Classical Heisenberg spins on the Cairo pentagonal lattice, with J₁, J₂, J₄, J₅ and J₆

The infinite Cairo pentagonal lattice has sites (0,0), (4,4) of type A and (1,−3), (−3,−1), (3,1), (−1,3) of type B, repeated with periods (8,0) and (0,8), with metric R² = x² + y². Each site has a classical unit vector S in three dimensions, and H = Σ J Sᵢ·Sⱼ, counting each pair once, with couplings labelled by symmetry class.

class | R² | example | pairs per site
1 | 8 | (5,−1) to (3,1), B–B | 1/3
2 | 10 | (0,0) to (3,1), A–B | 4/3
4 | 26 | (0,0) to (1,5), A–B | 4/3
5 | 32 | (0,0) to (4,4), A–A | 2/3
6 | 40 | (−3,−1) to (3,1), B–B | 2/3

Bound the ground-state energy per site, E₀, for (J₁, J₂, J₄, J₅, J₆) = (12, 7, −2, 3, −7), (20, 18, −9, 10, 9), (3, −1, 1, 1, 1) and (12, 6, 6, −3, −2).

Decimal bounds are rounded outwards (lower ones down, upper ones up). Gaps come from the printed bounds.

The Luttinger–Tisza method relaxes |S| = 1 on every site to ⟨|S|²⟩ = 1 on average. The energy is then a quadratic form in Fourier modes, so E₀ ≥ min λ(k), where λ is the lowest eigenvalue of Λ = ½ Σ J e^(ik·r), summed over the separations r from one sublattice to another. Here k·r = ux + vy, and the sublattices are those of (0,0), (4,4), (3,1), (1,−3), (−1,3) and (−3,−1). The nonzero upper entries are
Λ₁₂ = 2J₅ cos 4u cos 4v
Λ₁₃ = (1/2)J₂ e^(i(3u+v)) + (1/2)J₄ e^(i(−5u+v))
Λ₁₄ = (1/2)J₂ e^(i(u−3v)) + (1/2)J₄ e^(i(u+5v))
Λ₁₅ = (1/2)J₂ e^(i(−u+3v)) + (1/2)J₄ e^(i(−u−5v))
Λ₁₆ = (1/2)J₂ e^(i(−3u−v)) + (1/2)J₄ e^(i(5u−v))
Λ₂₃ = (1/2)J₂ e^(i(−u−3v)) + (1/2)J₄ e^(i(−u+5v))
Λ₂₄ = (1/2)J₂ e^(i(−3u+v)) + (1/2)J₄ e^(i(5u+v))
Λ₂₅ = (1/2)J₂ e^(i(3u−v)) + (1/2)J₄ e^(i(−5u−v))
Λ₂₆ = (1/2)J₂ e^(i(u+3v)) + (1/2)J₄ e^(i(u−5v))
Λ₃₆ = (1/2)J₁ e^(i(2u−2v)) + (1/2)J₆(e^(i(2u+6v)) + e^(i(−6u−2v)))
Λ₄₅ = (1/2)J₁ e^(i(−2u−2v)) + (1/2)J₆(e^(i(6u−2v)) + e^(i(−2u+6v)))

Symmetric points of the zone, with some exact eigenvalues, are:
k₁ = (0°, 0°): −2J₅, (−J₁ − 2J₆)/2 (×2), (J₁ + 2J₆)/2, and two more
k₂ = (22.5°, 0°)
k₃ = (22.5°, 22.5°): (J₁ − 2J₆)/2 (×2), and four more

For (12, 7, −2, 3, −7), in terms of each class's mean C = ⟨Sᵢ·Sⱼ⟩, the energy per site is E = 4C₁ + (28/3)C₂ − (8/3)C₄ + 2C₅ − (14/3)C₆ ≥ −68/3. A squared sum of the spins a, b, c, … of a cluster is never negative, and averaging it over the cluster's symmetry images constrains these means. Brackets give the classes of its pairs. Elaborate squares can do better than simple ones, but are listed only where they match the best bound from λ.
On the triangle a (4,−4), b (0,0), c (3,1) [bc in class 2; ac in 4; ab in 5], L₁ = ⟨|b + c − a|²⟩ = 3 + 2C₂ − 2C₄ − 2C₅ ≥ 0.
On the triangle a (5,−1), b (0,0), c (4,4) [ab, ac in 4; bc in 5], ⟨|b + c − 2a|²⟩ = 6 − 8C₄ + 2C₅, so L₂ = 3 − 4C₄ + C₅ ≥ 0.
On (0,0), (3,1), (4,4) [ab, bc in 2; ac in 5], L₃ = ⟨|a + b + c|²⟩ = 3 + 4C₂ + 2C₅ ≥ 0. So E + 53/3 = (20/21)L₁ + (4/21)L₂ + (13/7)L₃ + 4(1 + C₁) + (14/3)(1 − C₆) ≥ 0.
In floating point, λ = −6, −10.2648, −17.6018 at the symmetric points. The least found is −17.6018, at k₃. A grid of N steps along each reciprocal period misses at most B(2π/N)²/8, where B sums bounds on Λ's second derivatives in those phases. With B = 225/32, the grids N = 8, 64, 8192 (refined only where needed, in interval arithmetic) each have the least λ = −17.6018, and so prove E₀ ≥ −18.15, −17.6103, −17.6019, in 0.5 s.
Lyons and Kaplan fix ⟨|S|²⟩ on each type of site, so a shift of Λ’s diagonal that sums to zero costs unit spins nothing. Adding −84/19 on A and 42/19 on B lifts the least λ to −17.1519, at k₃. With B = 225/32, the grid N = 8192 has the least λ = −17.1519, and so proves E₀ ≥ −17.1520.
Coplanar spins at azimuth k·r + φ on the site at r (one φ for each sublattice), with k = (22.5°, 22.5°), φ = (0°, −90°, 135°, 180°, 90°, −45°), all at polar angle 90° (as whenever none is given), have C = (−1, −0.70711, 0.70711, 0, 1) and E ≤ −17.1519. So −17.1520 ≤ E₀ ≤ −17.1519. Relative to the size of the upper bound, the gaps were 32% (bonds), 3.0% (squares), 2.6% (Luttinger–Tisza) and 0.00058% (Lyons–Kaplan, all from the grid and rounding).

For (20, 18, −9, 10, 9), E = (20/3)C₁ + 24C₂ − 12C₄ + (20/3)C₅ + 6C₆ ≥ −166/3.
On (−3,−1), (0,0), (3,1) [ab, bc in 2; ac in 6], L₄ = ⟨|a + b + c|²⟩ = 3 + 4C₂ + 2C₆ ≥ 0.
On the sites of L₂, L₅ = ⟨|b + c − a|²⟩ = 3 − 4C₄ + 2C₅ ≥ 0. So E + 101/3 = (4/3)L₁ + (7/3)L₃ + 3L₄ + (7/3)L₅ + (20/3)(1 + C₁) ≥ 0.
Here λ = −20, −25.1735, −27.5046 at the symmetric points. The least found is −29.0921, at k = (11.3°, 11.3°). With B = 367/16, the grids N = 8, 64, 8192 have the least λ = −29.0919, −29.0919, −29.0921, and so prove E₀ ≥ −30.9, −29.120, −29.0922, in 0.2 s. The eigenvector there would need |S|² = (1.50, 1.50, 1.50, 0, 0, 1.50) on the sublattices.
Adding 96/11 on A and −48/11 on B lifts the least λ to −28.0119, at k = (10.7°, 10.7°). With B = 367/16, the grid N = 8192 has the least λ = −28.0119, and so proves E₀ ≥ −28.0120, in 0.5 s. The eigenvector there would need |S|² = (1.00, 1.00, 2.00, 0, 0, 2.00) on the sublattices.
Coplanar spins with k = (0°, 31.6°), φ = (0°, 0°, −130.8°, −130.8°, 130.8°, 130.8°) have C = (−0.94888, −0.42977, 0.36477, −0.59342, −0.48491) and E ≤ −27.8831. So −28.0120 ≤ E₀ ≤ −27.8831. The gaps were 98% (bonds), 21% (squares), 4.3% (Luttinger–Tisza) and 0.46% (Lyons–Kaplan).

For (3, −1, 1, 1, 1), E = C₁ − (4/3)C₂ + (4/3)C₄ + (2/3)C₅ + (2/3)C₆ ≥ −5.
On the sites of L₄, L₆ = ⟨|a − b + c|²⟩ = 3 − 4C₂ + 2C₆ ≥ 0.
On the sites of L₂, L₇ = ⟨|a + b + c|²⟩ = 3 + 4C₄ + 2C₅ ≥ 0. So E + 3 = (1/3)L₆ + (1/3)L₇ + (1 + C₁) ≥ 0.
Here λ = −5/2, −2.3508, −2.2656 at the symmetric points. The least found is −2.7925, at k = (9.8°, 0°). With B = 17/8, the grids N = 8, 64, 8192 have the least λ = −2.7829, −2.7925, −2.7925, and so prove E₀ ≥ −2.95, −2.7951, −2.7926, in 0.2 s.
Adding 1/50 on A and −1/100 on B leaves the least λ at about −2.7925, at k = (9.7°, 0°). With B = 17/8, the grid N = 8192 has the least λ = −2.79246, and so proves E₀ ≥ −2.7925, in 0.2 s.
Coplanar spins with k = (0°, −9.7°), φ = (0°, 180°, 94°, −86°, 86°, −94°) have C = (−0.9803, 0.3227, −0.3008, −0.7793, −0.6919) and E ≤ −2.7924. So −2.7925 ≤ E₀ ≤ −2.7924. The gaps were 79% (bonds), 7.4% (squares), 0.0072% (Luttinger–Tisza, all from the grid and rounding) and 0.0036% (Lyons–Kaplan, all from the grid and rounding).

For (12, 6, 6, −3, −2), E = 4C₁ + 8C₂ + 8C₄ − 2C₅ − (4/3)C₆ ≥ −70/3.
On (5,−1), (0,0), (3,1) [ac in 1; bc in 2; ab in 4], ⟨|a + 2b + c|²⟩ = 6 + 2C₁ + 4C₂ + 4C₄, so L₈ = 3 + C₁ + 2C₂ + 2C₄ ≥ 0. So E + 46/3 = 4L₈ + 2(1 − C₅) + (4/3)(1 − C₆) ≥ 0.
Here λ = −18.6918, −6, −8 at the symmetric points. The least found is −18.6918, at k₁. That is weaker than the bound so far. The eigenvector at (0°, 0°) would need |S|² = (1.92, 1.92, 0.54, 0.54, 0.54, 0.54) on the sublattices.
Adding 44/3 on A and −22/3 on B lifts the least λ to −46/3, at k₁ and k₃.
Collinear spins with k = (0°, 0°), φ = (0°, 0°, 180°, 180°, 180°, 180°) have C = (1, −1, −1, 1, 1) and E = −46/3. So E₀ = −46/3. The gaps were 52% (bonds) and 0 (squares).